Closing an energy window from both sides: 10 electrons in 8 orbitals of fulminic acid with its C–N bond stretched to 1.30 Å

Fulminic acid (CHNO, SMILES C#[N+][O-]), with its C–N bond stretched from 1.15 to 1.30 Å. It lies along z. Bond lengths in Å: N–O 1.18. We keep 10 electrons in 8 delocalized RHF/cc-pVDZ orbitals, named by their main parts, and freeze the other 12. Filled in the mean field: 1 = σ(C–N), 2 = s(O), 3 = px(O) + πx(C–N), 4 = πy(C–N), 5 = px(O) − πx(C–N). Empty: 6 = πx*(C–N–O), 7 = πy*(C–N–O), 8 = σ*(C–N).

H = Σ h_pq E_pq + ½ Σ (pq|rs)(E_pq E_rs − δ_qr E_ps), where E_pq = a_p†a_q + b_p†b_q, and a and b annihilate up and down electrons. Our bounds are for this finite model, defined by these rounded integrals, with h_pq = h_qp, (pq|rs) = (qp|rs) = (rs|pq) and all others zero. Repulsion integrals under 15 were replaced by their mean field. All energies are in millihartree.
h11 = −5278, h22 = −4662, h33 = −4575, h44 = −4186, h55 = −3950, h66 = −3945, h77 = −3999, h88 = −3859, h12 = −47, h18 = 373, h28 = 86, h35 = −74, h36 = 335, h47 = 506, h56 = −491
(11|11) = 777, (11|22) = 291, (11|33) = 461, (11|44) = 567, (11|55) = 442, (11|66) = 527, (11|77) = 527, (11|88) = 728, (22|22) = 846, (22|33) = 503, (22|44) = 267, (22|55) = 431, (22|66) = 350, (22|77) = 350, (22|88) = 269, (33|33) = 536, (33|44) = 398, (33|55) = 431, (33|66) = 453, (33|77) = 427, (33|88) = 434, (44|44) = 510, (44|55) = 383, (44|66) = 455, (44|77) = 488, (44|88) = 561, (55|55) = 425, (55|66) = 428, (55|77) = 403, (55|88) = 445, (66|66) = 502, (66|77) = 466, (66|88) = 542, (77|77) = 502, (77|88) = 542, (88|88) = 749
(12|12) = 25, (13|13) = 40, (14|14) = 80, (15|15) = 46, (16|16) = 33, (17|17) = 33, (18|18) = 157, (23|23) = 51, (25|25) = 53, (26|26) = 24, (27|27) = 24, (35|35) = 135, (36|36) = 102, (38|38) = 17, (47|47) = 144, (48|48) = 37, (56|56) = 131, (58|58) = 25, (67|67) = 18, (68|68) = 44, (78|78) = 44
(11|12) = 74, (11|18) = −76, (11|35) = −116, (11|36) = −102, (11|47) = −72, (22|12) = −81, (22|18) = −34, (22|28) = −45, (22|35) = 199, (22|36) = 77, (22|47) = −67, (22|56) = 168, (33|12) = −15, (33|18) = −79, (33|28) = −20, (33|35) = 59, (33|36) = −46, (33|47) = −102, (33|56) = 117, (44|12) = 42, (44|18) = −36, (44|35) = −79, (44|36) = −70, (44|47) = −45, (55|35) = 21, (55|56) = 21, (66|12) = 23, (66|18) = −36, (66|35) = −48, (66|36) = −58, (66|47) = −40, (77|12) = 23, (77|18) = −36, (77|35) = −40, (77|36) = −50, (77|47) = −44, (88|12) = 72, (88|18) = −26, (88|28) = 15, (88|35) = −122, (88|36) = −80, (88|47) = −25, (88|56) = −42
(12|35) = −49, (12|36) = −21, (12|56) = −32, (13|15) = −37, (13|16) = −19, (13|68) = 37, (14|17) = −21, (14|78) = 54, (15|23) = −15, (15|68) = −40, (16|38) = 22, (16|58) = −21, (17|48) = 31, (18|28) = 28, (18|36) = 77, (18|47) = 115, (18|56) = −86, (23|25) = 50, (23|26) = 34, (25|26) = 34, (28|35) = −18, (28|47) = 21, (28|56) = −26, (35|36) = 65, (35|47) = −16, (35|56) = 84, (36|47) = 71, (36|56) = −26, (38|58) = −16, (47|56) = −94

We want a narrow window on the energy E of the lowest singlet. Is the lower bound or the trial state more at fault? The variational 2-RDM (two-electron reduced density matrix) lower bound, or bootstrap, is a semidefinite program. Its unknowns are the one- and two-body moments (expectation values), and it minimizes ⟨H⟩ under conditions that the true state meets. The moments that it finds, the minimizer, need not be those of any state. They can be taken real, and averaged over spin rotations and the changes of orbitals' signs that leave H unchanged. We start with the sum rules ⟨N⟩ = 10, ⟨E_pq N⟩ = 10⟨E_pq⟩ and ⟨S²⟩ = 0, and with ⟨O†O⟩ ≥ 0 for every O that removes two electrons (the P condition), adds two (Q) or moves one (G). At each step we try further conditions, going on to larger ones, up to a limit, if none gains much. We shortlist them by their results, and from that list keep the cheapest that gains at least nine tenths as much as the best. We then try some larger trial states, and take the smallest that would gain more than that condition did. As if full CI were out of reach, we allow at most 999 coefficients.

For orbital 1, say, n1 = E11, m1 = 2 − n1, S1 is its spin, and z1, s1 and d1 project on zero, single and double occupation. A configuration lists the number of electrons in each orbital. The upper bound comes from a cheap configuration-interaction (CI) trial state, here CI in the configurations 22222000, 22211110, 22220200, 22202020, 12212011, 22112110 and 12221101, at −26466.227. Its main configurations, with their weights rounded down, are 22222000 93.8%, 22220200 1.9%, 22211110 1.2%, 22202020 1.2%, 22112110 0.82%, 12212011 0.52%. We start from the minimizer's likeliest configuration, and add others, now and later, in order of their gains in perturbation theory. Numbers are computed in floating point unless they are called proved. Proved bounds are rounded outwards. Unproved energies and gains can be off by 1 in their last digit, as we round them so that they add up. Working uses the printed numbers, an expectation value given without working uses the unrounded moments, and a 0 may be a small number rounded.

Step 1. P, Q and G give −26507.121, which leaves a gap of 40.894. We show a few of the moments, rounded, in units of 10⁻⁴. We mostly pick ones that differ a lot from the trial state's, or that a test below depends on.
moment | meaning | trial state | minimizer
d6 | πx*(C–N–O) doubly occupied | 196 | 350
m5n6 | holes in orbital 5 times electrons in πx*(C–N–O) | 943 | 1325
m5n7 | holes in orbital 5 times electrons in πy*(C–N–O) | 130 | 596
S4·S6 | spin correlation of πy(C–N) and πx*(C–N–O) | 2 | −92
S6·S7 | spin correlation of πx*(C–N–O) and πy*(C–N–O) | −2 | 130
E81² | a pair from σ(C–N) to σ*(C–N) | 0 | −1160
E81E63 | electrons from σ(C–N) to σ*(C–N) and from orbital 3 to πx*(C–N–O) | 0 | −952
Against the trial state, the minimizer changes the terms of H that move no electrons by +45.62. Among the others, it saves most on moving a pair from σ(C–N) to σ*(C–N) (−18.21), then two electrons from σ(C–N) and orbital 3 to πx*(C–N–O) and σ*(C–N) (−15.66), then a pair from orbital 3 to πx*(C–N–O) (−14.10).
With K = n6 + n7 + n8 electrons excited, ⟨K(K − 1)⟩/⟨K⟩ would be 1 for double excitations alone. It is 1.00 in the trial state and 1.74 in the minimizer, whose excitations come in larger bunches.

Erdahl's T1 condition is ⟨O†O + OO†⟩ ≥ 0 for any sum O of products of three annihilators. The three-body terms cancel. T2 is like T1, but for products of a creator followed by two annihilators. The negative eigenvalues of the whole T1 matrix, over spin orbitals, add up to −2355 in those units, with most weight on products of the orbitals 567 (10%), 148 (8%), 467 (6%) and 348 (5%). Those of T2 add up to −13403, led by 4†57 (3%), 7†48 (2%), 6†67 (2%) and 6†56 (2%).

To find the numbered tests, we scan thousands of simple inequalities at the minimizer, and pick a few that it breaks, favouring short ones with a large estimated gain.

(1) The spin of πy*(C–N–O) can couple to πx*(C–N–O) only while that holds one electron, and S6·S7 is −¾ in a singlet and ¼ in a triplet. So S6·S7 ≤ ¼ s6.
⟨¼ s6 − S6·S7⟩ = ¼(240) − 130 = −70, which is impossible. The trial state gives 63.

(2) An odd number of electrons in orbitals 3, 5, 6 and 7 leaves a net spin. With Y = m3 + m5 − n6 − n7 + 1 and T = S3 + S5 + S6 + S7, Y + 2Tz is odd, so its square is at least 1, and averaging over rotations gives 3Y² + 4T² ≥ 3.
⟨Y²⟩ = ⟨1 + 3 m3 + 3 m5 − n6 − n7 + 2 z3 + 2 z5 + 2 d6 + 2 d7 + 2 m3m5 − 2 m3n6 − 2 m3n7 − 2 m5n6 − 2 m5n7 + 2 n6n7⟩ = 10000 + 3(243) + 3(785) − 940 − 806 + 2(60) + 2(287) + 2(350) + 2(246) + 2(67) − 2(376) − 2(231) − 2(1325) − 2(596) + 2(619) = 9540
⟨T²⟩ = ⟨¾ s3 + ¾ s5 + ¾ s6 + ¾ s7 + 2 S3·S5 + 2 S3·S6 + 2 S3·S7 + 2 S5·S6 + 2 S5·S7 + 2 S6·S7⟩ = ¾(123) + ¾(211) + ¾(240) + ¾(314) + 2(−1) + 2(−65) + 2(−28) + 2(−137) + 2(−90) + 2(130) = 284
⟨3Y² + 4T² − 3⟩ = 3(9540) + 4(284) − 30000 = −244, which is impossible. The trial state gives 59. Mixing in 244/303 ≈ 81% of the trial state would repair it, so alone it can close at most that much of the gap.

T2′ extends T2 by letting each of its two squares add its own single annihilators, on any of the same orbitals, to O. Braces limit O to some orbitals. Three sets in braces give the orbitals for each of O's three factors. Doublet or quartet limits O to that spin. We can ask that a few orbitals have a positive reduced density matrix, with only the electron numbers and spins that the other orbitals can complete. Its higher moments are new unknowns, shared with any other condition on those orbitals.
A condition's cost is its number of Lagrange multipliers: one for an equation or inequality, and r(r + 1)/2 for each spin block with r rows, which makes 6304 for P, Q and G. Its least eigenvalue is that of its matrix at the current minimizer, in the moments' units, with a row for each distinct product of operators. Its gain is the rise in the bound when we add it and solve again. A density matrix has a row for each allowed state. Higher moments are chosen to make the least eigenvalue as large as possible, even where kept conditions share them.
To search for good orbitals for a type of condition, we estimate the gains of many choices, solve with up to three of the most promising, and list the best. Other candidates may just take the orbitals of a numbered test. In all we solve with 9 conditions, and list 7.
condition | cost | least eigenvalue | gain
(2) alone | 1 | – | 0.045
(1) for every choice of orbitals | 56 | – | 0.150
density matrices of {3,6,7}, {4,6,7} and {5,6,7} | 315 | −9.5 | 0.543
T2′ on {6,7}†{4,5}{6,7} | 336 | −88 | 0.679
T1 on {6,7}{3,4,5}{3,4,5,6} | 423 | −101 | 1.087
density matrix of {3,5,6,7} | 902 | −2.7 | 1.985
quartet T2 on {3,4,5,6,7} | 1275 | −106 | 2.208
We keep quartet T2 on {3,4,5,6,7}, and the gap falls to 38.686.

We can also lower the upper bound. The trial state has 11 coefficients, one for each spin-adapted configuration, and we try some with more.
trial state | coefficients | fall in energy
the same CI with 02222002, 12122101, 22022200 and 22200220 added | 16 | 17.307
the same CI with 02222002, 12122101, 22022200, 22200220, 12210211, 12201121, 22202002 and 21221101 added | 23 | 20.738
CI with no singly occupied orbital (DOCI) | 56 | −27.689
CISD (up to two electrons moved from 22222000) | 136 | 20.293
We move to the same CI with 02222002, 12122101, 22022200 and 22200220 added, at −26483.534, and the gap falls to 21.379.

Step 2.
moment | meaning | trial state | minimizer
m5 | holes in orbital 5 | 560 | 767
n7 | electrons in πy*(C–N–O) | 555 | 783
S1·S6 | spin correlation of σ(C–N) and πx*(C–N–O) | 12 | 37
E51E86 | electrons from σ(C–N) to orbital 5 and from πx*(C–N–O) to σ*(C–N) | 236 | 404
E74E65 | electrons from πy(C–N) to πy*(C–N–O) and from orbital 5 to πx*(C–N–O) | 2432 | 2891
⟨K(K − 1)⟩/⟨K⟩ is 1.52, against 1.09 in the trial state.

The negative eigenvalues of T1 add up to −886, led by 458 (10%), 148 (7%), 178 (7%) and 168 (7%). Those of T2 add up to −5143, led by 6†48 (2%), 5†16 (2%), 1†18 (2%) and 7†48 (2%).

(3) The spin of πx*(C–N–O) can couple to σ(C–N) only while that holds one electron. So S1·S6 ≤ ¼ s1.
⟨¼ s1 − S1·S6⟩ = ¼(103) − 37 = −11.25, which is impossible. The trial state gives 11.6. So alone it can close at most 11.25/22.85 ≈ 49% of the gap.

(4) This tests the amplitude for moving two electrons from σ(C–N) and πx*(C–N–O) to orbital 5 and σ*(C–N) with the T2 operators u = E15a3, v = E86a3 and w = E13a3, writing (u,v) for ⟨u†v + vu†⟩.
(u,u) = ⟨m1 − ½ m1m3 − ½ m1m5 + ½ m3m5 − 2 S1·S5⟩ = 212 − ½(95) − ½(119) + ½(40) − 2(−27) = 179
(v,v) = ⟨n6 − ½ m3n6 + ½ m3n8 − ½ n6n8 − 2 S6·S8⟩ = 904 − ½(313) + ½(75) − ½(188) − 2(−53) = 797
(w,w) = ⟨½ m1 + z3 − ½ m1m3⟩ = ½(212) + 45 − ½(95) = 103.5
(u,v) = ⟨E51E86⟩ = 404
(u,w) = ⟨−½ E53m3 + ½ E51E13⟩ = −½(30) + ½(−37) = −33.5
(v,w) = ⟨½ E31E86⟩ = ½(−208) = −104
For O = 4u − 2v − w, (O,O) = 16(179) + 4(797) + 103.5 − 16(404) − 8(−33.5) + 4(−104) = −456.5, which is impossible. The trial state gives 950.

We solve with 12 conditions, and list 9.
condition | cost | least eigenvalue | gain
(3) alone | 1 | – | 0.047
(4) with any coefficients | 6 | −23 | 0.065
(3) for every choice of orbitals | 56 | – | 0.051
T2 on {1,8}†{3}{3,5,6} | 65 | −13 | 0.079
density matrix of {1,2,8} | 105 | −0.24 | 0.118
density matrix of {3,5,6,7} | 902 | −0.88 | 0.710
T2 on {1,6,8}†{4,7}{1,5,6,8} | 1476 | −22 | 0.637
density matrices of {1,4,7,8} and {1,5,6,8} | 1804 | −0.85 | 2.462
T2′ on {1,2,3,4,5,6}†{8}{1,6,7,8} | 1882 | −16 | 0.552
We keep the density matrices of {1,4,7,8} and {1,5,6,8}, and the gap falls to 18.917.

trial state | coefficients | fall in energy
the same CI with 12210211, 22121200, 12201121 and 12102121 added | 23 | 3.953
CI with a fixed number of electrons in each group of orbitals (2 in {1,8}, 2 in {2}, 2 in {3}, 2 in {4,7}, 2 in {5,6}) | 37 | −13.842
CISD (up to two electrons moved from 22222000) | 136 | 2.986
CISDTQ (up to four electrons moved from 22222000) | 901 | 11.871
We move to the same CI with 12210211, 22121200, 12201121 and 12102121 added, at −26487.487, and the gap falls to 14.964.

Step 3. The unit is now 10⁻⁵.
moment | meaning | trial state | minimizer
m4 | holes in πy(C–N) | 5838 | 7019
n7 | electrons in πy*(C–N–O) | 5838 | 7315
z2 | s(O) empty | 0 | 51
S2·S8 | spin correlation of s(O) and σ*(C–N) | 0 | −59
E74E65 | electrons from πy(C–N) to πy*(C–N–O) and from orbital 5 to πx*(C–N–O) | 24323 | 28226
Against the trial state, the minimizer changes the terms of H that move no electrons by +22.33. Among the others, it saves most on moving two electrons from πy(C–N) and orbital 5 to πx*(C–N–O) and πy*(C–N–O) (−7.34), then two electrons from σ(C–N) and orbital 3 to πx*(C–N–O) and σ*(C–N) (−4.03), then two electrons from σ(C–N) and πy(C–N) to πy*(C–N–O) and σ*(C–N) (−3.21).
⟨K(K − 1)⟩/⟨K⟩ is 1.32, against 1.12 in the trial state.

The negative eigenvalues of T1 add up to −3968, led by 567 (9%), 158 (8%), 368 (7%) and 168 (6%). Those of T2 add up to −27846, led by 5†36 (2%), 1†36 (2%), 3†16 (2%) and 7†38 (2%).

(5) An odd number of electrons in σ*(C–N) leaves a net spin. With Y = n8 − 1 and T = 2 S2 + S8, Y + 2Tz is odd, so 3Y² + 4T² ≥ 3.
⟨Y²⟩ = ⟨1 − n8 + 2 d8⟩ = 100000 − 2268 + 2(482) = 98696
⟨T²⟩ = ⟨3 s2 + ¾ s8 + 4 S2·S8⟩ = 3(53) + ¾(1304) + 4(−59) = 901
⟨3Y² + 4T² − 3⟩ = 3(98696) + 4(901) − 300000 = −308, which is impossible. The trial state gives 0.

We solve with 20 conditions, and list 9. From a long list like this one we also drop some at random, but never the best of all.
condition | cost | least eigenvalue | gain
(5) alone | 1 | – | 0.020
density matrix of {2,8} | 15 | −3.2 | 0.020
density matrix of {1,2,8} | 105 | −3.2 | 0.173
density matrix of {3,5,6,7} | 902 | −4.3 | 0.383
T2′ on {3,5,6}†{1,8}{3,5,6} | 1252 | −152 | 0.323
T1 on {1,3,5,6,7,8} | 2695 | −153 | 0.627
quartet T2 on {1,3,4,5,6,7,8}†{1,4,5,6,7}{3,4,5,6,7} | 5565 | −118 | 0.577
T1 on {1,3,4,5,6,7,8} | 6958 | −186 | 1.323
T2 on {1,3,4,5,6,8}†{5,6,8}{1,3,4,5,6} | 14874 | −147 | 0.783
We keep T1 on {1,3,4,5,6,7,8}, and the gap falls to 13.641.

trial state | coefficients | fall in energy
the same CI with 21221101 and 22202002 added | 26 | 1.261
multireference CISD (up to two electrons moved from 22222000, 22220200 or 22202020) | 317 | 6.160
CI with at most two singly occupied orbitals | 476 | −42.014
CISDTQ (up to four electrons moved from 22222000) | 901 | 7.918
We move to multireference CISD (up to two electrons moved from 22222000, 22220200 or 22202020), at −26493.647, and the gap falls to 7.481.

Step 4. The unit is now 10⁻⁴.
moment | meaning | trial state | minimizer
m4 | holes in πy(C–N) | 612 | 695
n7 | electrons in πy*(C–N–O) | 611 | 724
S4·S7 | spin correlation of πy(C–N) and πy*(C–N–O) | −180 | −215
E74E65 | electrons from πy(C–N) to πy*(C–N–O) and from orbital 5 to πx*(C–N–O) | 2411 | 2755
E81E63 | electrons from σ(C–N) to σ*(C–N) and from orbital 3 to πx*(C–N–O) | −801 | −1001

The negative eigenvalues of T1 add up to −72, led by 288 (14%), 158 (11%), 168 (10%) and 118 (5%). Those of T2 add up to −1594, led by 1†28 (3%), 4†37 (2%), 1†36 (2%) and 2†26 (2%).

We solve with 7 conditions, and list 5.
condition | cost | least eigenvalue | gain
density matrices of {1,2,5}, {1,2,6}, {1,2,7} and {1,2,8} | 420 | −0.42 | 0.111
density matrix of {1,2,7,8} | 902 | −0.14 | 0.321
T2 on {1,3,5,6,8}†{1,3,8}{5,6,8} | 4475 | −4.6 | 0.076
T2 on {1,3,4,5,6,8}†{5,6,8}{1,3,4,5,6} | 14874 | −7.7 | 0.147
T2′ on {1,3,4,5,6,8}†{6,7,8}{1,2,5,6,7,8} | 18559 | −13 | 1.479
We keep T2′ on {1,3,4,5,6,8}†{6,7,8}{1,2,5,6,7,8}, and the gap falls to 6.002.

trial state | coefficients | fall in energy
the same CI with 12111211, 02211112 and 02112112 added | 326 | 0.938
the same CI with 12111211, 02211112, 02112112, 12012211, 22012210, 02121202, 02022202 and 12112111 added | 336 | 1.584
CISDT (up to three electrons moved from 22222000) | 466 | −6.096
CISDTQ (up to four electrons moved from 22222000) | 901 | 1.758
We move to the same CI with 12111211, 02211112, 02112112, 12012211, 22012210, 02121202, 02022202 and 12112111 added, at −26495.231, and the gap falls to 4.418.

We stop here, at our limit of four steps.

These four additions cost 28596. Leaving out each addition in turn would lose 0.196, 0.458, 0.167 and 1.479. For comparison, with the last trial state, P, Q and G would leave 6.201 with all of T1 at a cost of 15792, or 1.197 with all of T2′ at a cost of 164856.

For the conditions that we kept, the Lagrange multipliers write H as a constant plus terms with nonnegative expectation values (a sum-of-squares certificate, too long to print). Rounding them and the trial state, checking in exact arithmetic and rounding the result outwards proves −26499.649 ≤ E ≤ −26495.230.
Evaluating the certificate in the trial state shows where the remaining gap is, rounded so as to add up: 0.105 in P, 0.478 in Q, 1.552 in G, 0.405 in quartet T2 on {3,4,5,6,7}, 0.402 in the density matrices of {1,4,7,8} and {1,5,6,8}, 0.384 in T1 on {1,3,4,5,6,7,8} and 1.092 in T2′ on {1,3,4,5,6,8}†{6,7,8}{1,2,5,6,7,8}. Full CI, which is affordable here, gives −26495.603, so 0.372 of the gap is the trial state's own error.